Exactly solvable pieces for the spin-1 Heisenberg model on a modulated square lattice, J = (1, 1/3)

Spins 1 sit on an infinite square lattice with a periodic pattern of couplings. Its 2D cell has four sites (A1, A2, B, C), and B(−1,0) is B shifted by (−1,0) cells. Each cell's eight bonds form two symmetry classes:
class 1, J₁ = 1: A1–B, A1–B(−1,0), A2–B, A2–B(−1,0) (making one-dimensional strands)
class 2, J₂ = 1/3: A1–C(0,−1), A1–C(−1,−1), A2–C, A2–C(−1,0) (making one-dimensional strands)
H = Σ J Sᵢ·Sⱼ counts each bond once, with ħ = 1. Bound the ground-state energy per site, e.

Decimal bounds are rounded outwards (lower ones down, upper ones up). Gaps and percentages come from the printed numbers.

Let cₖ be the mean of ⟨S·S⟩ over class k. The classes have 1 and 1 bonds per site, so e = c₁ + (1/3)c₂. An operator inequality on a small piece, averaged over its symmetry copies, constrains c₁ and c₂ in any state. Minimizing e under such constraints gives a lower bound. A piece's sites are numbered as listed, and a sum of spins shares its letter with its quantum number.

Single bonds allow −2 ≤ c₁, c₂ ≤ 1, so e ≥ −8/3, with the optimum c = (−2, −2).

Stars.
(a) On the four-arm star {B, A1, A2, A1(1,0), A2(1,0)}, K = S₂+S₃+S₄+S₅ and T = S₁+K give S₁·K = (1/2)T(T+1) − (1/2)K(K+1) − 1, with minimum −5 at (K, T) = (4, 3) (next −4 at (3, 2), then −3 at (2, 1)). Its four bonds of class 1 give 4c₁ ≥ −5, which the last optimum's −8 violates.
(b) The four-arm star {C, A2, A1(0,1), A2(1,0), A1(1,1)} has the levels of (a). Its four bonds of class 2 give 4c₂ ≥ −5, which the last optimum's −8 violates.
By (a) and (b), e = (1/4)(4c₁) + (1/12)(4c₂) ≥ −5/4 − 5/12 = −5/3, now at c = (−5/4, −5/4).

Complete multipartite pieces.
(c) On the square {A1, A2, B, B(−1,0)} (opposite corners first), K = S₁+S₂, L = S₃+S₄ and T = K+L give K·L = (1/2)T(T+1) − (1/2)L(L+1) − (1/2)K(K+1), with minimum −6 at (K, L, T) = (2, 2, 0) (next −5 at (2, 2, 1)). Its four bonds of class 1 give 4c₁ ≥ −6, which the last optimum's −5 satisfies.
They gain nothing, as c = (−5/4, −5/4) still satisfies all 3 inequalities kept for these pieces. The others are 2c₁ + 2c₂ ≥ −6, from equal weights on the square {A1, A1(1,0), B, C(0,−1)} (opposite corners first); and 4c₂ ≥ −6, from equal weights on the square {A1, A2(0,−1), C(0,−1), C(−1,−1)} (opposite corners first).

Trial states give upper bounds.
Put B and C down and A1 and A2 up in every cell. Then 4 of 4 and 4 of 4 bonds are antiparallel, so c = (−1, −1) and e ≤ −4/3 < −1.3333.
On each antiparallel bond, with i up and j down, now apply exp(−2iθ SˣᵢSʸⱼ), and write s = sin θ, u = cos θ. These gates commute, and a partner of spin S shortens a site's mean spin by u^(2S). Summing 2S over a site's partners gives m = 8. With g = uᵐ⁻¹, a gated bond's ⟨S·S⟩ is multiplied by gᵢgⱼ + s(gᵢ + gⱼ):
  c₁ = −u¹⁴ − 2su⁷
  c₂ = −u¹⁴ − 2su⁷
At s = 0.13, c ≈ (−1.13247, −1.13247) and e ≤ −1.5099.

Each row keeps the pieces above it, except in the last column. Gaps run from the exact fractions above to the −1.5099 of the gated state, relative to its magnitude.
pieces added | inequalities kept for these pieces (the strongest for each left side) | e ≥ | gap | e ≥ from these and single bonds
single bonds | 4 | −2.6667 | 77% | −2.6667
stars | 5 | −1.6667 | 10% | −1.6667
complete multipartite pieces | 3 | −1.6667 | 10% | −2.0000
The last column also rests on:
  for complete multipartite pieces, e = (1/6)(4c₁) + (1/6)(2c₁ + 2c₂) ≥ −1 − 1 = −2
Of the inequalities kept in all rows together, three aren't printed above, as no bound in the table needs them.

So −1.6667 ≤ e ≤ −1.5099. The gated state leaves slack 0.4701 in (a) and 0.4701 in (b). Multiplied by 1/4 and 1/12, that is 75% and 25% of the gap of 0.1568. With e ≤ −1.5099, single bonds and the lettered inequalities force −1.250 ≤ c₁ ≤ −1.093; −1.250 ≤ c₂ ≤ −0.779. Separable pairs have c₁ ≥ −1, so there are entangled bonds in class 1.